Magnetization steps of spins 1/2 on a deltoidal icositetrahedron

All 26 sites have spin s = 1/2. H = Σ J Sᵢ·Sⱼ over 48 bonds:
J = 1 on the path 1–2–…–19, the path 20–21–…–26, 1–18, 1–25, 2–17, 2–20, 3–8, 4–7, 4–17, 5–16, 6–11, 6–15, 7–10, 8–20, 9–21, 10–22, 12–15, 12–22, 13–23, 14–19, 14–26, 16–19, 18–26, 20–25, 21–24, 23–26
Bound the lowest energy E(S) of each total spin. With M the total Sᶻ, which M are provably the ground state's in H − hM?

Bounds on E(S) are rounded outwards (lower ones down, upper ones up), and the largest ε is rounded up. Gaps, steps and percentages come from the printed numbers.

The polarized state has E(13) = 48×0.25 = 12. A magnon Σ uᵢS⁻ᵢ lowers this by ε if εuᵢ = Σⱼ J sⱼ(uᵢ − uⱼ). Here Σⱼ J sⱼ is 1.5 on {1,3,5,9,11,13,19,24} and 2 on {2,4,6,7,8,10,12,14…18,20,21,22,23,25,26}, which leads to ε(ε − 1)³(ε − 3/2)(ε − 2)³(ε − 5/2)³(ε² − 4ε + 7/2)²(ε² − (11/2)ε + 13/2)(ε³ − (11/2)ε² + 8ε − 5/2)³ = 0. The largest ε is the top root of ε² − (11/2)ε + 13/2, just under 3.7808. Magnons are bosons whose hard cores and SᶻSᶻ repulsion (J > 0) only raise the energy, so E(13 − k) ≥ 12 − 3.7808k, and ε is the saturation field.

For S = 4, split H − (108/55)M into solvable pieces and their symmetry images, whose minima add up to a lower bound. S(A) sums the spins on the sites A, and a ⊗ b → c gives the sizes of two spins and of their sum. M′ is a piece's own M:
  (4/55) S₂·S(1,3) − (6/55)M′ is least at 1/2 ⊗ 1 → 1/2: (4/55)×(−1) − (6/55)×(1/2) = −7/55 [12 images]
  (3/110) S₂·S(1,3,17) − (3/55)M′ is least at 1/2 ⊗ 3/2 → 1: (3/110)×(−5/4) − (3/55)×1 = −39/440 [24 images]
  (1/10) S₇·S(4,6,8,10) is least at 1/2 ⊗ 2 → 3/2: (1/10)×(−3/2) = −3/20 [6 images]
  (24/55) S(1,17)·S(2,18) − (24/55)M′ is least at 1 ⊗ 1 → 0: (24/55)×(−2) − (24/55)×0 = −48/55 [24 images]
Bonds in several pieces get their full J: 2×24/55 + 4/55 + 2×3/110 = 1 on 1–2; 2×24/55 + 1/10 + 3/110 = 1 on 2–17 (and bonds equivalent by symmetry). The pieces' fields total 3×24/55 + 3×6/55 + 6×3/55 = 108/55 on 1, 3, 5, 9, 11, 13, 19, 24; 4×24/55 + 6/55 + 2×3/55 = 108/55 on 2, 4, 6, 8, 10, 12, 14, 16, 18, 21, 23, 25; 4×24/55 + 4×3/55 = 108/55 on 7, 15, 17, 20, 22, 26. The sum is −12×7/55 − 24×39/440 − 6×3/20 − 24×48/55 = −51/2, so at M = S, E(S) ≥ −51/2 + (108/55)S.

A moment bound minimizes ⟨H⟩ requiring only ⟨O†O⟩ ≥ 0 for spin polynomials O of a given degree, and that S² acts as S(S+1) in the moments used. From degree 2 it also uses two facts about a sector's lowest state: ⟨[H, Sᵢ·Sⱼ×Sₖ]⟩ = 0, and ⟨[O, [H, O]]⟩ ≥ 0 for O = Σ c Sᵢ·Sⱼ. At S = 4 the sizes are 17 (<0.1 s) and 1104 (8 s) moments. Certified bounds on E(S), with the pieces retuned for each S:
S | multiplets | magnons ≥ | pieces ≥ | degree 1 ≥ | degree 2 ≥ | trial ≤
12 | 25 | 8.219 | 8.142 | −14.413 | 8.219 | 8.220
11 | 299 | 4.438 | 4.285 | −17.814 | 4.507 | 4.604
10 | 2275 | 0.657 | 0.428 | −20.926 | 0.982 | 1.200
9 | 12,350 | −3.124 | −3.429 | −23.752 | −2.293 | −1.956
8 | 50,830 | −6.904 | −7.286 | −26.292 | −5.260 | −4.837
7 | 164,450 | −10.685 | −11.100 | −28.547 | −7.902 | −7.432
6 | 427,570 | −14.466 | −13.667 | −30.519 | −10.223 | −9.737
5 | 904,475 | −18.247 | −15.667 | −32.207 | −12.226 | −11.746
4 | 1,562,275 | −22.028 | −17.646 | −33.613 | −13.906 | −13.450
3 | 2,187,185 | −25.808 | −18.000 | −34.737 | −15.254 | −14.839
2 | 2,414,425 | −29.589 | −18.000 | −35.579 | −16.261 | −15.910
1 | 1,931,540 | −33.370 | −18.000 | −35.449 | −16.865 | −16.651
0 | 742,900 | −37.151 | −18.000 | −32.985 | −16.255 | −15.599

Relative to the spectrum's width, about 12 + 16.651 = 28.651, the worst gaps to the trial energies are 75% for magnons (at S = 0), 15% for pieces (at S = 4), 79% for degree 1 (at S = 12) and 2.3% for degree 2 (at S = 0).

M = S is lowest wherever its trial energy − hS is below the lower bound − hS′ of every other spin S′. That proves these steps below saturation:
  M = 1 between h = 0 and −16.261 + 16.651 = 0.39
  M = 12 between h = 8.22 − 4.507 = 3.713 and 12 − 8.22 = 3.78
The widest of these, at 1/13 of the full M, spans 10% of the saturation field. With the upper and lower bounds swapped, the same test shows that S = 0 is never lowest at any h ≥ 0. The table leaves M = 2, 3, 4, 5, 6, 7, 8, 9, 10 and 11 undecided. The graph is bipartite, so Lieb–Mattis gives S = 1 at h = 0 without any numerics.